A perturbation series with a proved remainder for a linear rotor in an axial field

A linear rotor has H = L² + V with V = gP and P = cos²θ, in units of its rotational constant. E₀ is its lowest energy with L_z = 2. Enclose E₀ for every g ≥ 0.

Bounds are rounded outwards (lower ones down, upper ones up). Percentage gaps come from the rounded numbers as printed.

Writing ψ = f(θ) sin²θ e^(2iϕ) turns H into −∇² + V on f, where ∇²f = f″ + 5f′ cot θ, with weight sin⁵θ, and V gains the constant 6. Put c = cos θ ∈ [−1, 1].

For W = w(c) sin θ, E₀ lies between the extremes of the local energy of exp(−∫W), U = V + div W − W², where div W = 6cw − (1 − c²)dw/dc. Expand W = gW₁ + g²W₂, and make U constant order by order. At order k, div Wₖ must be a source's mean minus that source, where ⟨cⁿ⁺²⟩/⟨cⁿ⟩ = (n + 1)/(n + 7) and odd moments vanish.

Order 1. The source is P = c², with mean 1/7. So div W₁ = 1/7 − c² and W₁ = −(c/7) sin θ.

Order 2. The source is −W₁² = c⁴/49 − c²/49, with mean 1/1029 − 1/343 = −2/1029. So div W₂ = −c⁴/49 + c²/49 − 2/1029 and W₂ = (2c/1029 − c³/441) sin θ.

What remains is U = 6 + g/7 − 2g²/1029 + g³A − g⁴W₂², with A = −2W₁W₂ = 2c⁶/3087 − 26c⁴/21609 + 4c²/7203. Now
  (21609/2)A + 1/25 = 7c⁶ − 13c⁴ + 6c² + 1/25 = 7c²(c² − 13/14)² + (1/25 − c²/28) ≥ 0
  7/8 − (21609/2)A = −7c⁶ + 13c⁴ − 6c² + 7/8 = (c² − 1/3)²(47/6 − 7c²) + c⁴/2 + 1/216 ≥ 0
and as |cⁿ sin θ| ≤ √(nⁿ/(n + 1)ⁿ⁺¹), |W₂| ≤ (1/3087)(21√3/16 + 3) ≤ √(1/339251). So
  6 + g/7 − 2g²/1029 − 2g³/540225 − g⁴/339251 ≤ E₀ ≤ 6 + g/7 − 2g²/1029 + g³/12348

At three couplings, the last bounds on E₀ and their gap as a share of the second-order term are
g | lower | upper | numerical (uncertified) | size of that term | gap
2 | 6.27786 | 6.27859 | 6.27822 | 0.00777 | 9.4%
8 | 7.004 | 7.060 | 7.035 | 0.124 | 45%
32 | 5.3 | 11.3 | 9.3 | 1.99 | 302%